Two qubits with XY exchange, and two modes with transverse coupling

With Pauli matrices X, Y, Z and untruncated oscillators a and b, in units of a's quantum,
H = −0.25(X₁X₂ + Y₁Y₂) + a†a + 2b†b + 0.6X₁(a + a†) + (0.6X₁ + 0.3X₂)(b + b†).
Bound the ground energy E from below, by sums of squares and by constraints on the ground state's moments.

Bounds are rounded outwards (lower ones down, upper ones up). Gaps and percentages come from the printed numbers, unless stated otherwise.

H is real and commutes with X₁X₂ and Y₁Y₂(−1)^(a†a + b†b). A Ritz state with up to 10 quanta gives E ≤ −1.11848989, which is S ≈ 0.618 below the uncoupled level at −0.500. Dropping the squares A†A with A = 0.6X₁ + a and 2A†A with A = 0.3X₁ + 0.15X₂ + b leaves −0.585 − 0.43X₁X₂ − 0.25Y₁Y₂, so E ≥ −1.2650, a gap of 0.24 S.

Any other squares A†A may be dropped too, if what remains acts on the qubits alone. Letting A combine a, a†, b, b† and qubit operators of the same symmetry gives −1.1591, closing 72% of that gap. Further terms in A, the best pair first, with the runners-up in brackets:
Y₁Y₂a and Y₁Y₂a†: −1.1348, 89% closed (in their place, the pair with Z₁Z₂a would reach about −1.1348 and that with Z₁Z₂b −1.1404).
Y₁Y₂b and Y₁Y₂b†: −1.1270, 94% closed (in their place, the pair with Z₁Z₂b would reach about −1.1270 and that with X₁X₂a −1.1348).

Pruned and rounded, such a certificate is H = R + Σ Qᵢⱼvᵢ†vⱼ, with Q positive semidefinite and given by its lower triangle:
v = (X₁, iY₁Z₂, iZ₁Y₂, a, a†, b, Y₁Y₂a, Y₁Y₂b, Y₁Y₂b†),
Q = [0.459; −0.041, 0.131; −0.084, 0.018, 0.214; 0.498, −0.014, −0.129, 0.859; 0.049, −0.014, −0.03, 0, 0.033; 0.223, 0, 0.117, 0, 0, 0.538; −0.099, 0, −0.053, 0, 0, −0.24, 0.108; 0.164, −0.286, −0.349, 0.212, −0.007, 0, 0, 1.437; 0.047, −0.014, −0.028, 0.007, 0.028, 0, 0, 0, 0.025].
Expanding reproduces H's terms with oscillators, here up to adjoints:
X₁a: 0.498 + 0.049 + 0.053 = 0.6
X₁b: 0.223 + 0.349 + 0.028 = 0.6
X₂b: 0.286 + 0.014 = 0.3
a†a: 0.859 + 0.033 + 0.108 = 1
b†b: 0.538 + 1.437 + 0.025 = 2
iY₁Z₂a: 0.014 − 0.014 = 0
iZ₁Y₂a: −0.099 + 0.129 − 0.03 = 0
iZ₁Y₂b: 0.164 − 0.047 − 0.117 = 0
Y₁Y₂ab: 0.007 − 0.007 = 0
Y₁Y₂b†a: 0.212 + 0.028 − 0.24 = 0
What remains is R = −0.862 − 0.286X₁X₂ − 0.082(Y₁Y₂ + Z₁Z₂), whose lowest eigenvalue gives E ≥ −1.148. This short version closes 80% of the first gap.

Allowing every A that is linear in the oscillators is the same as minimizing ⟨H⟩ over moments of degree 2 with all ⟨A†A⟩ ≥ 0, and gives −1.1270. An eigenstate also has ⟨[H, O]⟩ = 0, which that optimum violates. Of the most violated cases, these four gain most, with shares from unrounded bounds:
[H, X₂a] = −0.6X₁X₂ − X₂a + 0.5iY₁Z₂a has the mean 0.025. Imposed alone, it closes 6.5% of what is left.
[H, X₁a] = −0.6 − X₁a + 0.5iZ₁Y₂a has the mean 0.025. Imposed alone, it closes 6.5% of what is left.
[H, X₁b] = −0.6 − 0.3X₁X₂ − 2X₁b + 0.5iZ₁Y₂b has the mean 0.020. Imposed alone, it closes 2.2% of what is left.
[H, X₂b] = −0.3 − 0.6X₁X₂ − 2X₂b + 0.5iY₁Z₂b has the mean 0.020. Imposed alone, it closes 2.2% of what is left.
A ground state has ⟨O†[H, O]⟩ ≥ 0 as well, since O cannot lower its energy. The cases that limit the fourth moments are
O = a²: ⟨1.2X₁a†²a + 2a†²a²⟩ ≤ 0.
O = ab: ⟨0.6(X₁a†b†a + X₁a†b†b) + 0.3X₂a†b†a + 3a†b†ab⟩ ≤ 0.
O = b²: ⟨1.2X₁b†²b + 0.6X₂b†²b + 4b†²b²⟩ ≤ 0.

In the table O runs over the products whose commutator fits the degree, and ⟨Oᵢ†[H, Oⱼ]⟩ is a positive matrix.
constraints | moments | lower bound | gap/S | time
degree 2: squares | 35 | −1.1270 | 0.014 | 20 ms
and [H, O] | 35 | −1.1253 | 0.011 | 20 ms
and O†[H, O] | 35 | −1.1253 | 0.011 | 50 ms
degree 4: squares alone | 151 | −1.1270 | 0.014 | 0.1 s
and O†[H, O] for O = a², ab, b² | 151 | −1.11872 | 3.7e-4 | 0.1 s
and [H, O] | 151 | −1.11863 | 2.3e-4 | 0.1 s
and O†[H, O] | 151 | −1.11849083* | 1.5e-6 | 0.3 s
*Proved, but the solver was too inaccurate to tell whether these constraints give more.
Squares of degree 4 alone gain nothing, as their quartic terms cannot cancel. The solver's residuals are bounded with the ground state's ‖aᵏψ‖ ≤ 0.6ᵏ and ‖bᵏψ‖ ≤ 0.45ᵏ, which follow from taking those powers for O. Maximizing ⟨H⟩ under the last row's constraints gives E ≤ −1.1184893 with no trial state.

With ⟨H⟩ held below the Ritz bound, the sixth row encloses these moments of the equal mixture of ground states:
moment | first row's optimum (uncertified) | proved
⟨X₁X₂⟩ | 1.000 | [0.9996, 1.0000]
⟨Y₁Y₂⟩ | 0.512 | [0.4965, 0.4975]
⟨X₁a⟩ | −0.519 | [−0.5018, −0.5015]
⟨X₁b⟩ | −0.415 | [−0.4076, −0.4074]
⟨X₂b⟩ | −0.415 | [−0.4076, −0.4073]
⟨a²⟩ | 0.312 | [0.3009, 0.3011]
⟨a†a⟩ | 0.274 | [0.2558, 0.2561]
⟨b†b⟩ | 0.174 | [0.1675, 0.1677]